An acceptor in a spherical valence band in an exchange field

The Luttinger parameters are γ₁ = 1 and γ₂ = γ₃ = 0.35. With spin-3/2 matrices J, in effective atomic units, H = 0.9375p² − 0.35(p·J)² − 0.2J_z − 1/r. Enclose E, the lowest level with F_z = L_z + J_z = 5/2 and odd parity, in the 3D continuum.

Bounds are rounded outwards (lower ones down, upper ones up). Gaps and percentages come from the printed numbers.

The bands' inverse masses are 0.3 and 1.7. At p = 0 the states J_z = 3/2, 1/2, −1/2, −3/2 have energies −0.3, −0.1, 0.1 and 0.3, so the lowest edge is E₀ = −0.3. The kinetic energy is ½p·Gp for a 12×12 matrix G, whose symmetric choice has eigenvalues −0.4 (×4), 1.35 (×6) and 2.75 (×2). The momenta commute, so 0.7iε_abc J_c can be added to G_ab for free, which makes them 0.3 (×10) and 4.5 (×2).

The kinetic energy is at least 0.15p², and the sector's lowest Coulomb level has n = 2, so E ≥ −1/(2·0.3·2²) − 0.3 ≥ −0.7167. From above, the trial function r e^(−λr) with nℓ, m, spin = 2p, 1, 3/2 has ⟨H⟩ = 0.57λ² − 0.5λ − 0.3, and λ = 0.44 gives E ≤ −0.4096.

To prove E ≥ ε, show that H − ε has no negative eigenvalue. For a share t of the kinetic energy, write H − ε = [t(p² + λ²)/2 − 1/r] + W. The bracket is diagonal in the Sturmians, which are Coulomb functions with the common exponent λ and ⟨1/r⟩ = 1. Its entries are tλn − 1, with n = radial nodes + ℓ + 1, so only the first few are negative. W is a sum of squares ‖Xψ‖². Projecting each Xψ on a few Sturmians can only lower it, and leaves a finite matrix (Bazley–Fox).

Take t = 0.29, λ = 1.3 and ε = −0.5451, so that W = ½p·(G − 0.29)p + diag(0.00005, 0.20005, 0.40005, 0.60005). Drop the last term, which is positive. Let c₁ to c₆ be ψ's coefficients on (nℓ, m, spin) = (2p, 1, 3/2), (3p, 1, 3/2), (4p, 1, 3/2), (4f, 3, −1/2), (4f, 2, 1/2), (4f, 1, 3/2). The bracket is nonnegative on all others, and on these it gives
  −0.246c₁² + 0.131c₂² + 0.508c₃² + 0.508c₄² + 0.508c₅² + 0.508c₆².
Projected on n ≤ 3, the term in p·(G − t)p adds
  0.9216(c₁ + 0.002351c₂ − 0.3147c₃ + 0.8552c₄ − 0.6982c₅ + 0.3824c₆)²
  + 0.006495(c₂ + (√10/5)c₃ − (14√3/85)c₄ + (14√2/85)c₅ − 0.1276c₆)²
  + 0.003250(c₃)²
  + 0.01778(c₄ − (14√6/93)c₅ + (14√5/155)c₆)²
  + 0.01269(c₅ − 0.1267c₆)²
  + 0.01043(c₆)².
The sum has the diagonal 0.676, 0.138, 0.605, 1.20, 0.973, 0.654. Eliminating c₆ down to c₁ gives the pivots 0.654, 0.878, 0.836, 0.540, 0.137, 0.015. With no negative pivots, E ≥ −0.5451.

Now every square is projected on n ≤ N + 1 and ℓ ≤ max ℓ + 1. The upper bound is Rayleigh–Ritz's on n ≤ N, with its own λ, and both are checked in interval arithmetic.
N | max ℓ | functions | λ | t | lower | upper | gap/binding | seconds, given λ
2 | 1 | 1 | 1.3 | 0.28 | −0.547 | −0.409 | 0.82 | 0.05
3 | 2 | 2 | 1.1 | 0.298 | −0.489 | −0.409 | 0.48 | 0.07
4 | 3 | 6 | 1.1 | 0.28 | −0.4736 | −0.4591 | 0.086 | 0.07
6 | 5 | 18 | 1.1 | 0.278 | −0.46847 | −0.46714 | 0.0079 | 0.08
8 | 6 | 34 | 1.1 | 0.277 | −0.46806 | −0.46775 | 0.0018 | 0.08
11 | 7 | 74 | 1.5 | 0.14 | −0.467943 | −0.467893 | 3.0e-4 | 0.1
15 | 8 | 122 | 1.5 | 0.14 | −0.4679177 | −0.4679103 | 4.4e-5 | 0.1
21 | 9 | 242 | 2 | 0.083 | −0.46791209 | −0.46791153 | 3.3e-6 | 0.3
29 | 11 | 442 | 2.5 | 0.053 | −0.467911693 | −0.467911643 | 3.0e-7 | 0.5
λ and t are only roughly tuned in each row, so a row can do worse than an earlier bound. The binding energy obeys 0.167911643 ≤ E₀ − E ≤ 0.167911693, and relative gaps use its lower end. The earlier lower bounds fall short of the best upper one by 148% (heaviest mass) and 46% (the worked projection).

Keeping only the lowest angular momenta, at N = 15 and the same λ, with t searched afresh:
max ℓ | its weight in ψ at N = 29 (uncertified) | lower | upper
1 | 0.7630 | −0.548 | −0.409
3 | 0.2322 | −0.4701 | −0.4651
5 | 0.0048 | −0.467932 | −0.467888

The best Ritz function's moments (uncertified), with the first trial's in brackets, are ⟨1/r⟩ ≈ 0.402 (0.220), ⟨r⟩ ≈ 3.29 (5.68), ⟨p²⟩ ≈ 0.921 (0.194), ⟨J_z⟩ ≈ 1.33 (1.50) and ⟨J_z²⟩ ≈ 2.00 (2.25).

Varying the coefficient of −J_z:
coefficient of −J_z | E₀ | binding at least | at most
0 | 0 | 0.23027 | 0.23028
0.1 | −0.15 | 0.19005 | 0.19007
0.2 | −0.3 | 0.16791 | 0.16792
0.4 | −0.6 | 0.14668 | 0.14670
0.8 | −1.2 | 0.13254 | 0.13257

The sector's lowest level of H + gJ_z is concave in g, and its slope is the mean ⟨J_z⟩. So the chords between lower bounds at ±g and E ≤ −0.467911643 enclose that mean.
g | lower at g | lower at −g | mean ≥ | ≤
0.06 | −0.389694440 | −0.549325813 | 1.303 | 1.357
0.006 | −0.459925663 | −0.475929262 | 1.3309 | 1.3363
0.0006 | −0.467111650 | −0.468712050 | 1.33332 | 1.33402